Elementary eigenfunctions of NaB¹⁵⁺ at E = −2

An electron in ℝ³ has H = −½Δ − 11/r_A − 5/r_B in atomic units, with A and B fixed R apart. In ξ = (r_A+r_B)/R and η = (r_B−r_A)/R, some eigenfunctions are an exponential times a polynomial. At which distances does that happen for axial angular momentum 2 and energy −2? Which levels are these, and what bounds follow at other R?

Bounds are rounded outwards (lower ones down, upper ones up). Slacks come from the printed bounds.

Put p = R and ψ = (x+iy)²f(ξ)g(η), with AB along z. Then 2r_Ar_B(H + 2) acts on fg as X + Y, where
X = −(ξ²−1)∂² − 6ξ∂ + p²(ξ²−1) − 16pξ and Y = −(1−η²)∂² + 6η∂ + p²(1−η²) − 6pη,
the last coefficients being R times the charges' sum 16 and difference 6. A solution needs Xf = αf and Yg = −αg. With s = ξ − 1, X acts as follows on the powers of s that multiply e^(−ps):
1 → −10p − 10ps,
s → −6 + (−6p − 6)s − 8ps²,
s² → −16s + (−2p − 14)s² − 6ps³,
s³ → −30s² + (2p − 24)s³ − 4ps⁴,
s⁴ → −48s³ + (6p − 36)s⁴ − 2ps⁵,
s⁵ → −70s⁴ + (10p − 50)s⁵.
So it keeps polynomials of degree 5. In w = −η − 1, −Y has the same form, and keeps those of degree 0:
1 → 0.

The constant forces α = 0. The leading minors of minus the 6×6 tridiagonal matrix are
10p,
60p²,
120p³ − 440p²,
−240p⁴ − 7040p³ − 10560p²,
1440p⁵ + 10560p⁴ − 105600p³ − 380160p²,
−14400p⁶ + 2569600p⁴ − 19008000p².
The last vanishes, for p ≠ 0, exactly when 9p⁴ − 1606p² + 11880 = 0. That has 2 positive roots. The zeros of f on ξ > 1 and of g on |η| < 1 then say which level it is, by Sturm's theorem, and it is named after its united-atom limit.

p ≈ 2.781, R₀ in [2.7807, 2.7808], α = 0: f ≈ (ξ+0.70)(ξ−1.32)(ξ−1.86)(ξ−2.66)(ξ−3.86)e^(−pξ) has 4 nodes and g ≈ e^(pη) has no node, so this is 7dδ.
p ≈ 13.07, R₀ in [13.065, 13.066], α = 0: f ≈ (ξ+0.93)(ξ+0.80)(ξ−1.07)(ξ−1.19)(ξ−1.40)e^(−pξ) has 3 nodes and g ≈ e^(pη) has no node, so this is 6dδ.

By the virial theorem the product RE falls along a level as R grows. So (−2)R₀/R is a lower bound at every R < R₀, and an upper bound at every R > R₀. Here it is beside enclosures from long Laguerre and Legendre series with proved tails, the slack being its distance from their nearer end:
level | R | bound | enclosure | slack/(−E)
7dδ | 2.6 | E ≥ −2.140 | [−2.024, −2.023] | 5.7%
7dδ | 3 | E ≤ −1.853 | [−1.974, −1.973] | 6.1%
6dδ | 12 | E ≥ −2.178 | [−2.024, −2.023] | 7.6%
6dδ | 14 | E ≤ −1.866 | [−1.983, −1.982] | 5.9%